Positive operators on two qubits: is AB + BA ≥ 0?

X, Y, Z are Pauli matrices, and a string is a product of them. Show that A and B are nonnegative, and decide whether AB + BA ≥ 0, as it would be for numbers.
  (a) A = 6 − 2Z₁ − X₂ + 3Z₁X₂; B = 4 − 3Z₁Z₂ + Y₁Y₂
  (b) A = 6 + 4Z₁ + X₂ − Z₁X₂; B = 2 + Z₁Z₂ − Y₁Y₂
  (c) A = 3 + Z₁ − X₂ − Z₁X₂; B = 7 + 3Z₁Z₂ + 4Y₁Y₂
  (d) A = 8 + 4Z₁ + 3X₂ − Z₁X₂; B = 5 + 3Z₁Z₂ − Y₁Y₂

Bounds are rounded outwards (lower ones down, upper ones up).

(a) A sum Σ aP of mutually anticommuting strings squares to Σ a², so it is at least −√(Σ a²). Splitting the terms into such groups,
  −2Z₁ − X₂ + 3Z₁X₂ ≥ −6 (term by term)
and A ≥ 0. Likewise
  −3Z₁Z₂ + Y₁Y₂ ≥ −4 (term by term)
and B ≥ 0. If A and B commuted, that would settle it. But AB − BA = 4iX₁Y₂ − 6iZ₁Y₂ − 2iY₁Z₂ + 18iY₂.

Anticommuting pairs drop out of the symmetric product: AB + BA = 48 + 12Z₂ − 16Z₁ − 8X₂ + 6X₁Z₂ + 24Z₁X₂ − 36Z₁Z₂ + 12Y₁Y₂. The question is whether M = AB + BA = 48 + 2H is nonnegative, where H = 6Z₂ − 8Z₁ − 4X₂ + 3X₁Z₂ + 12Z₁X₂ − 18Z₁Z₂ + 6Y₁Y₂.

Take the state (unnormalized, with Z = 1 on ↑):
  5|↑↑⟩ − |↑↓⟩ + |↓↑⟩ + 4|↓↓⟩ on sites 1 and 2, with ⟨Z₁⟩ = ⟨Z₂⟩ = 9/43, ⟨X₂⟩ = −2/43, ⟨X₁Z₂⟩ = 18/43, ⟨Y₁Y₂⟩ = −42/43, ⟨Z₁X₂⟩ = −18/43, ⟨Z₁Z₂⟩ = 39/43
This gives ⟨H⟩ = 6·(9/43) − 8·(9/43) − 4·(−2/43) + 3·(18/43) + 12·(−18/43) − 18·(39/43) + 6·(−42/43) = −1126/43 ≤ −26.1860. Then ⟨M⟩ = 48 + 2·(−1126/43) = −188/43 ≤ −4.3720, so the inequality is false. M's least eigenvalue (uncertified) is about −4.410.

(b) Grouping the terms,
  4Z₁ + X₂ − Z₁X₂ ≥ −6 (term by term)
and A ≥ 0. Likewise
  Z₁Z₂ − Y₁Y₂ ≥ −2 (term by term)
and B ≥ 0. But AB − BA = 8iX₁Y₂ − 2iZ₁Y₂ − 2iY₁Z₂ + 2iY₂.

Now AB + BA = 24 + 8Z₂ + 16Z₁ + 4X₂ + 2X₁Z₂ − 4Z₁X₂ + 12Z₁Z₂ − 12Y₁Y₂. The question is whether M = AB + BA = 24 + 2H is nonnegative, where H = 4Z₂ + 8Z₁ + 2X₂ + X₁Z₂ − 2Z₁X₂ + 6Z₁Z₂ − 6Y₁Y₂.

Take the state:
  |↑↓⟩ + 2|↓↑⟩ − |↓↓⟩ on sites 1 and 2, with ⟨Z₁⟩ = ⟨X₂⟩ = ⟨Z₁Z₂⟩ = −2/3, ⟨Z₂⟩ = ⟨X₁Z₂⟩ = 1/3, ⟨Y₁Y₂⟩ = ⟨Z₁X₂⟩ = 2/3
This gives ⟨H⟩ = 4·(1/3) + 8·(−2/3) + 2·(−2/3) + 1/3 − 2·(2/3) + 6·(−2/3) − 6·(2/3) = −43/3 ≤ −14.3333. Then ⟨M⟩ = 24 + 2·(−43/3) = −14/3 ≤ −4.6666, so the inequality is false. M's least eigenvalue is about −4.904.

(c) Grouping the terms,
  Z₁ − X₂ − Z₁X₂ ≥ −3 (term by term)
and A ≥ 0. Likewise
  3Z₁Z₂ + 4Y₁Y₂ ≥ −7 (term by term)
and B ≥ 0. But AB − BA = −8iX₁Y₂ + 6iZ₁Y₂ − 8iY₁Z₂ + 6iY₂.

Now AB + BA = 42 + 6Z₂ + 14Z₁ − 14X₂ − 8X₁Z₂ − 14Z₁X₂ + 18Z₁Z₂ + 24Y₁Y₂. The question is whether M = AB + BA = 42 + 2H is nonnegative, where H = 3Z₂ + 7Z₁ − 7X₂ − 4X₁Z₂ − 7Z₁X₂ + 9Z₁Z₂ + 12Y₁Y₂.

Take the state:
  |↑↑⟩ + 5|↑↓⟩ − 6|↓↑⟩ on sites 1 and 2, with ⟨Z₁⟩ = −5/31, ⟨X₂⟩ = ⟨Z₁X₂⟩ = 5/31, ⟨Z₂⟩ = 6/31, ⟨X₁Z₂⟩ = −6/31, ⟨Y₁Y₂⟩ = ⟨Z₁Z₂⟩ = −30/31
This gives ⟨H⟩ = 3·(6/31) + 7·(−5/31) − 7·(5/31) − 4·(−6/31) − 7·(5/31) + 9·(−30/31) + 12·(−30/31) = −693/31 ≤ −22.3548. Then ⟨M⟩ = 42 + 2·(−693/31) = −84/31 ≤ −2.7096, so the inequality is false. M's least eigenvalue is about −2.807.

(d) Grouping the terms,
  4Z₁ + 3X₂ − Z₁X₂ ≥ −8 (term by term)
and A ≥ 0. Likewise
  3Z₁Z₂ − Y₁Y₂ ≥ −4 (term by term)
and B ≥ 1. But AB − BA = 8iX₁Y₂ − 18iZ₁Y₂ − 6iY₁Z₂ + 6iY₂.

Now AB + BA = 80 + 24Z₂ + 40Z₁ + 30X₂ + 2X₁Z₂ − 10Z₁X₂ + 48Z₁Z₂ − 16Y₁Y₂. The question is whether M = AB + BA = 80 + 2H is nonnegative, where H = 12Z₂ + 20Z₁ + 15X₂ + X₁Z₂ − 5Z₁X₂ + 24Z₁Z₂ − 8Y₁Y₂.

Take the state:
  |↑↓⟩ + 4|↓↑⟩ − 2|↓↓⟩ on sites 1 and 2, with ⟨Z₁⟩ = −19/21, ⟨X₂⟩ = −16/21, ⟨Z₂⟩ = 11/21, ⟨X₁Z₂⟩ = 4/21, ⟨Y₁Y₂⟩ = 8/21, ⟨Z₁X₂⟩ = 16/21, ⟨Z₁Z₂⟩ = −13/21
This gives ⟨H⟩ = 12·(11/21) + 20·(−19/21) + 15·(−16/21) + 4/21 − 5·(16/21) + 24·(−13/21) − 8·(8/21) = −940/21 ≤ −44.7619. Then ⟨M⟩ = 80 + 2·(−940/21) = −200/21 ≤ −9.5238, so the inequality is false. M's least eigenvalue is about −9.610.